Anisotropic chiral Rabi model with a Kerr term: lowest level of a sector

A doublet (σz = ±1, σ₊ = σ₋† = |↑⟩⟨↓|) couples to untruncated oscillators a and b. In units of a's quantum,
H = a†a + 0.75b†b + 0.2a†²a² + 1.5(aσ₊ + a†σ₋) + 0.8(b†σ₊ + bσ₋).
Enclose the lowest energy E among the states that H connects to |0,0,↑⟩ (no quanta in a, none in b).

Bounds are rounded outwards (lower ones down, upper ones up). Gaps, misses and percentage errors come from the printed numbers.

bσ₋ annihilates |0,0,↑⟩, and a†σ₋ and b†σ₊ alternately generate |0,0,↑⟩, |1,0,↓⟩, |1,1,↑⟩, |2,1,↓⟩, |2,2,↑⟩, …. In this chain d(n) = ⟨n|H|n⟩ and β(n) = ⟨n−1|H|n⟩², counting sites from 0.
|j,j,↑⟩: d(2j) = j + 0.75j + 0.2j(j−1) = 0.2j² + 1.55j, β(2j) = 0.64j.
|j+1,j,↓⟩: d(2j+1) = (j+1) + 0.75j + 0.2j(j+1) = 0.2j² + 1.95j + 1, β(2j+1) = 2.25(j+1).
Thus d = 0, 1, 1.75, 3.15, 3.9, 5.7, 6.45, 8.65, … and β = 0, 2.25, 0.64, 4.5, 1.28, 6.75, 1.92, 9, ….

For any weight q > 0, a link can lower the energy by at most qψ(n)² + (β/q)ψ(n−1)², by a completed square. So H ≥ diag R, with R(n) = d(n) − q(n) − β(n+1)/q(n+1) and q(0) = 0. The weights q(2j) = 2j and q(2j+1) = 2(j+1) give
R(2j) = 0.2j² + 1.55j − 2j − 1.125 = 0.2j² − 0.45j − 1.125,
R(2j+1) = 0.2j² + 1.95j + 1 − 2(j+1) − 0.32 = 0.2j² − 0.05j − 1.32.
So R = −1.125, −1.32, −1.375, −1.17, −1.225, … and E ≥ R(2) = −1.375.

Now keep sites 0 to 5 exact. For the tail, q(2j) = 1.25j and q(2j+1) = 1.25(j+1) give
R(2j) = 0.2j² + 1.55j − 1.25j − 1.8 = 0.2j² + 0.3j − 1.8,
R(2j+1) = 0.2j² + 1.95j + 1 − 1.25(j+1) − 0.512 = 0.2j² + 0.7j − 0.762.
Beyond site 5, R(n) ≥ R(6) = 0.9 ≥ x = −1.21, so there the pivots of H − x, eliminated inwards by p(n) = d(n) − x − β(n+1)/p(n+1), are at least q(n). From q(6) = 3.75, rounding down:
p(5): 6.91 − 1.92/3.75 → 6.398
p(4): 5.11 − 6.75/6.398 → 4.054
p(3): 4.36 − 1.28/4.054 → 4.044
p(2): 2.96 − 4.5/4.044 → 1.847
p(1): 2.21 − 0.64/1.847 → 1.863
p(0): 1.21 − 2.25/1.863 → 0.002
All are positive, so E ≥ −1.21. The state ψ = (50, −40, 17, −9, 3, −1) has Σψ² = 4480 and Σdψ² = 1600 + 505.75 + 255.15 + 35.1 + 5.7 = 2401.7, and the links subtract 2(2000√2.25 + 680√0.64 + 153√4.5 + 27√1.28 + 3√6.75) ≥ 7813.8, so ⟨H⟩ ≤ (2401.7 − 7813.8)/4480 ≤ −1.208.

The coupling lowers the level by S = d(0) − E ≈ 1.21. Each row is a separate certificate, whose pivots keep more digits than the worked ones.
last site kept | lower (pivots) | upper (chain cut there) | gap/S | time
1 | −1.30 (tail) | −1.08 | 0.18 | 3 ms
2 | −1.28 | −1.15 | 0.11 | 3 ms
3 | −1.2125 | −1.2032 | 0.0077 | 4 ms
5 | −1.20855 | −1.20843 | 9.9e-5 | 3 ms
6 | −1.208502 | −1.208485 | 1.4e-5 | 3 ms
8 | −1.208492714 | −1.208492668 | 3.8e-8 | 5 ms
(tail): set by the least R further out.

The bound −1.375 misses by 14% of S, of which 97.4% is ⟨R⟩ − R(2) and 2.6% the dropped squares. Uncertified, ⟨a†a⟩ ≈ 0.467, ⟨b†b⟩ ≈ 0.0893 and ⟨σz⟩ ≈ 0.244.

Second-order perturbation theory about site 0 gives 0 − 2.25/1 ≈ −2.250, which is too low by 86% of S. Fourth order adds (2.25/1²)(2.25/1 − 0.64/1.75) ≈ 4.240, and the sum, 1.990, is too high by 264% of S.

With the couplings scaled by λ, new round weights, and the miss and S taken from each row's upper bound:
λ | bound from the least R | E | its miss/S
0.25 | −0.1875 | [−0.1273, −0.1272] | 47%
0.5 | −0.4500 | [−0.4214, −0.4213] | 6.8%
1.5 | −2.2500 | [−2.1708, −2.1707] | 3.7%
2 | −3.600 | [−3.331, −3.330] | 8.1%
3 | −6.950 | [−6.261, −6.260] | 11%